Is there a gap in the truncated ν = 1/3 Haldane pseudopotential on a thin cylinder?

Spinless fermions fill an infinite row of Landau orbitals, at any filling, with H = Σ(nᵢnᵢ₊₂ + κqᵢ†qᵢ), qᵢ = cᵢ₊₁cᵢ₊₂ − λcᵢcᵢ₊₃, κ = 1/2 and λ = 1/2. Each nᵢnᵢ₊₂ is shared equally by the two four-site terms that contain it. In occupation numbers H = Σhᵢ, where hᵢ acts on 4 consecutive sites as (5/8)P₁ + (1/2)P₂ + P₃ + (5/8)P₄ + (13/8)P₅, with orthogonal projectors on
P₁: 2|0110⟩ − |1001⟩
P₂: the span of |0101⟩, |1010⟩
P₃: the span of |0111⟩, |1110⟩
P₄: the span of |1011⟩, |1101⟩
P₅: |1111⟩
Bound Δ, the infimum of the positive spectrum over all finite defects and domain walls between zero-energy states.

All bounds are rounded outwards (lower ones down, upper ones up). The percentage width comes from the printed bounds, as does the percentage after “at least”, which is rounded down.

The moves conserve the count N(1). Up to period 3, the repeating pattern on which no term acts is 0.

Upper bounds. H maps a finite defect in such patterns only to other shapes and positions of it, and any positive level among these is at least Δ. A search of hundreds of defects for low levels gave these examples:
- …000 1011 000…, …000 11001 000… and …000 100101 000… form a closed class, which stays in place. On it 8H = [[13,−2,0], [−2,5,−2], [0,−2,9]]. Here the lowest level is at most 0.4746, a root of 512x³ − 1728x² + 1752x − 497.
- …000 11000011 000…, …000 100100011 000…, …000 110001001 000…, …000 1001001001 000… and …000 1000110001 000… form a closed class, which stays in place. On it 8H = [[8,−2,−2,0,0], [−2,5,0,−2,0], [−2,0,5,−2,0], [0,−2,−2,3,−2], [0,0,0,−2,4]]. Here there is 1 zero mode, and the next level is at most 0.4629, a root of 64x³ − 160x² + 123x − 29.
- …000 1100011 000…, …000 10010011 000…, …000 11001001 000…, …000 10001101 000…, …000 10110001 000… and …000 100101001 000… form a closed class, which stays in place. On it 8H = [[8,−2,−2,0,0,0], [−2,6,0,−2,0,−2], [−2,0,6,0,−2,−2], [0,−2,0,13,0,0], [0,0,−2,0,13,0], [0,−2,−2,0,0,10]]. Here the lowest level is at most 0.363212, a root of 256x⁴ − 1184x³ + 1920x² − 1250x + 253.

On 5 sites, h₁+h₂ splits the strings on which it acts into connected classes:
00101 (and 1 more with this spectrum): 1/2
00110 01001 (and 1 more with this spectrum): [[4,−2], [−2,1]]/8, eigenvalues 0, 5/8
00111 (and 3 more with this spectrum): 1
01011 (and 1 more with this spectrum): 9/8
01101 10011 (and 1 more with this spectrum): [[9,−2], [−2,1]]/8, characteristic polynomial 64x² − 80x + 5, eigenvalues (5 − 2√5)/8, (5 + 2√5)/8
01110: 2
01111 (and 1 more with this spectrum): 21/8
10111 (and 1 more with this spectrum): 13/8
11011: 5/4
11111: 13/4

On 7 sites, h₁+h₂+h₃+h₄ has these lowest classes:
0000101 (and 3 more with this spectrum): 1/2
0000110 0001001 (and 3 more with this spectrum): [[4,−2], [−2,1]]/8, eigenvalues 0, 5/8
0001101 0010011 (and 1 more with this spectrum): [[9,−2], [−2,1]]/8, characteristic polynomial 64x² − 80x + 5, eigenvalues (5 − 2√5)/8, (5 + 2√5)/8
0010110 0011001 0100101 (and 1 more with this spectrum): [[13,−2,0], [−2,5,−2], [0,−2,5]]/8, characteristic polynomial 512x³ − 1472x² + 1176x − 253, eigenvalues 0.349, 0.838, 1.69
0011010 0100110 0101001 (and 1 more with this spectrum): [[13,−2,0], [−2,5,−2], [0,−2,9]]/8, characteristic polynomial 512x³ − 1728x² + 1752x − 497, eigenvalues 0.475, 1.21, 1.69
0101101 0110011 1001011 (and 1 more with this spectrum): [[18,−2,0], [−2,5,−2], [0,−2,10]]/8, characteristic polynomial 128x³ − 528x² + 624x − 197, eigenvalues 0.505, 1.33, 2.29
0110001 1000110 1001001: [[2,0,−1], [0,2,−1], [−1,−1,1]]/4, eigenvalues 0, 1/2, 3/4
0110101 1001101 1010011 (and 1 more with this spectrum): [[17,−2,0], [−2,10,−2], [0,−2,5]]/8, characteristic polynomial 256x³ − 1024x² + 1188x − 381, eigenvalues 0.533, 1.27, 2.19

A short certificate, checked exactly, is M = 0.15{h₁,h₂} + 0.35{h₂,h₃} + 0.35{h₃,h₄} + 0.15{h₄,h₅} + 0.55{h₁,h₃} − 0.1{h₂,h₄} + 0.55{h₃,h₅} + 0.5{h₁,h₄} + 0.5{h₂,h₅} + {h₁,h₅} + ΣᵢΣ_P aᵢ(P) g(P) Pᵢ ≥ 0, where h = Σg(P) P:
projector | g | a₁, a₂, a₃, a₄, a₅ | g − Σa
P₁ | 5/8 | 0.1, 0.1, 0.02, 0.1, 0.12 | 0.185
P₂ | 1/2 | 0.15, −0.1, 0.21, −0.09, 0.15 | 0.18
P₃ | 1 | 0.8, −0.4, 0.2, −0.4, 0.62 | 0.18
P₄ | 5/8 | 0.12, 0.2, −0.2, 0.2, 0.12 | 0.185
P₅ | 13/8 | 1.8, −1.1, 0.1, −1.1, 1.74 | 0.185
The anticommutators have total weight 1 at each distance up to 4, as in H², and farther terms commute and have products ≥ 0. So the translates of M add up to at most H² − 0.18H, and Δ ≥ 0.18.

Lower bounds. Let εₘ be the least nonzero level of m consecutive terms with open ends. Terms more than 3 apart commute, so their products are ≥ 0, and ‖h‖ ≤ 13/8. Squaring the block and adding its translates, as Knabe did, then gives Δ ≥ (mεₘ − 3² × 13/8)/(m − 3), which no length below makes positive. More flexibly, a semidefinite program makes Σᵢⱼhᵢhⱼ/(m − |i − j|) − γΣhᵢ/m + Y⊗1 − 1⊗Y ≥ 0 on the block, where Y acts on the excited states of m − 1 terms, within each class of strings that they connect. Over all translates Y cancels and only distant products are missing, so H² ≥ γH and Δ ≥ γ.
m | largest matrix | εₘ ≥ | in the class of | unknowns in Y | γ | seconds
4 | 3 | 0.0659 | 0001101 | 58 | 0.196 | 0.3
5 | 6 | 0.0521 | 01100011 | 138 | 0.281 | 0.7
6 | 6 | 0.0521 | 001100011 | 327 | 0.328 | 2
7 | 10 | 0.0521 | 0001100011 | 760 | 0.351 | 4
8 | 10 | 0.0521 | 00001100011 | 1756 | 0.36276 | 12
9 | 20 | 0.0521 | 000001100011 | 4051 | 0.363211 | 33

What mattered at m = 8. Each version of that inequality is limited by a worst block state (uncertified), whose products at distance 0, 1, … add up to about the best γ, in units of its energy. With Y = 0 it has 23, 25, ≈0, 2, 2, ≈0, 25, 23% of its energy on successive terms (averaged over degenerate states), whereas Y forces equal shares.
version | % of its energy in the leading parts of h | products by distance | γ
Y = 0 | P₁: 54, P₄: 46 | 0.625, −0.610, ≈0, −0.060, ≈0, ≈0, ≈0, ≈0 | none
no products beyond distance 3 | P₁: 57, P₂: 36, P₄: 7 | 0.581, 0.128, −0.166, −0.261 | 0.281
full | P₁: 63, P₂: 32, P₄: 5 | 0.585, 0.119, −0.138, −0.210, ≈0, 0.001, 0.004, 0.002 | 0.36276

So 0.363211 ≤ Δ ≤ 0.363212, a width of under 0.001% of the upper bound. The level ε₉ ≤ 0.0522, with 24, 25, ≈0, ≈0, 2, ≈0, ≈0, 25, 24% of its energy on successive terms (averaged over its degenerate states), lies at least 85% below Δ: the ends put it inside the bulk gap.